Borromean windows of AAAAB and its parts, in two-Yukawa wells

Particles move in the three-dimensional continuum at zero total momentum, with H = Σkᵢpᵢ² + gΣxᵢⱼ v(rᵢⱼ), p = −i∇ and v(r) = 2 exp(−3r)/r − exp(−r)/r. Here k = ħ²/2m is 1/3 for A and 1 for B, and x is 0 for AA and 1 for AB. Like particles are bosons. For AAB, AAAB and AAAAB, numbered as written, bound the critical g above which H has negative spectrum. Which can be bound while none of their parts is?

Bounds are rounded outwards (lower ones down, upper ones up), which can only narrow a proved window. The table's ratios come from the printed bounds, and are also rounded outwards.

Counting nodes at zero energy shows that p² + gv first binds at g₀ ∈ [2.9453, 2.9454]. So a pair binds at g₀(kᵢ + kⱼ)/x, which is in [3.927, 3.928] for AB.
If the kinetic energy T is at least Σaᵢⱼpᵢⱼ², with each pᵢⱼ conjugate to rᵢⱼ, then H ≥ 0 for g ≤ g₀ min(a/x). The naive shares (kᵢ + kⱼ)/(number of bodies − 1) drop each pair's overall motion, and Hall and Post's (kᵢ + kⱼ)(mᵢ + mⱼ)/Σm do not. Better still, take a simplex with squared edges Dᵢⱼ, put (Dⱼₗ − Dᵢₗ)/2Dᵢⱼ of each spectator's pₗ into pᵢⱼ, match T whenever pᵢ = −pⱼ and the rest vanish, and tune D until a is nearly proportional to x. Shares and their equations are exact rationals, used unrounded, and decimals of a/x are rounded down. In the other direction, a trial state has negative energy above g = ⟨T⟩/⟨−Σxv⟩.

AAB. For AB, the naive a/x = 2/3 gives 1.963, and Hall and Post's 16/21 gives 2.244. Edges D₁₂ = 23 and D₁₃ = 21 give p₁₂ = (p₁ − p₂)/2 and p₁₃ = (p₁ − p₃)/2 − (1/21)p₂. Matching needs
a₁₂ + 0.5998 a₁₃ ≈ 0.6667
(1/4) a₁₂ + 1.2046 a₁₃ ≈ 1.333
so T ≈ 0.003225 p₁₂² + 1.106 (p₁₃² + p₂₃²). Now a/x ≥ 1.106, and nothing binds up to 3.257.

AAAB. For AB, the naive a/x = 4/9 gives 1.309, and Hall and Post's 8/15 gives 1.570. Edges D₁₂ = 29 and D₁₄ = 25 give p₁₂ = (p₁ − p₂)/2 and p₁₄ = (p₁ − p₄)/2 − (2/25)(p₂ + p₃). Matching needs
(3/2) a₁₂ + 0.6728 a₁₄ ≈ 0.6667
(1/2) a₁₂ + 1.3528 a₁₄ ≈ 1.333
so T ≈ 0.002836 (p₁₂² + p₁₃² + p₂₃²) + 0.9846 (p₁₄² + p₂₄² + p₃₄²). Now a/x ≥ 0.9845, and nothing binds up to 2.899.

AAAAB. For AB, the naive a/x = 1/3 gives 0.981, and Hall and Post's 16/39 gives 1.208. Edges D₁₂ = 23 and D₁₅ = 19 give p₁₂ = (p₁ − p₂)/2 and p₁₅ = (p₁ − p₅)/2 − (2/19)(p₂ + p₃ + p₄). Matching needs
2 a₁₂ + 0.7327 a₁₅ ≈ 0.6667
(3/4) a₁₂ + 1.4675 a₁₅ ≈ 1.333
so T ≈ 0.0005806 (p₁₂² + p₁₃² + p₁₄² + p₂₃² + p₂₄² + p₃₄²) + 0.9083 (p₁₅² + p₂₅² + p₃₅² + p₄₅²). Now a/x ≥ 0.9083, and nothing binds up to 2.675.

Sums of correlated Gaussians (their number and time in brackets) give upper bounds. The last column is the critical g relative to the g at which one of the cluster's pairs first binds, so it is at most 1.
cluster | critical g ≥ | ≤, small basis | ≤, large basis | ratio
AAB | 3.257 | 3.741 (8, 0.1 s) | 3.707 (32, 1.3 s) | [0.829, 0.944]
AAAB | 2.899 | 3.507 (6, 0.2 s) | 3.471 (28, 5.8 s) | [0.738, 0.884]
AAAAB | 2.675 | 3.321 (6, 1.3 s) | 3.280 (28, 41 s) | [0.681, 0.836]
AAB is bound with no bound part for 3.707 < g ≤ 3.927. AAAB has negative spectrum before any pair does, but AAB is only excluded up to 3.257, so which of them binds first is undecided. AAAAB has negative spectrum before any pair does, but AAAB is only excluded up to 2.899, so which of them binds first is undecided.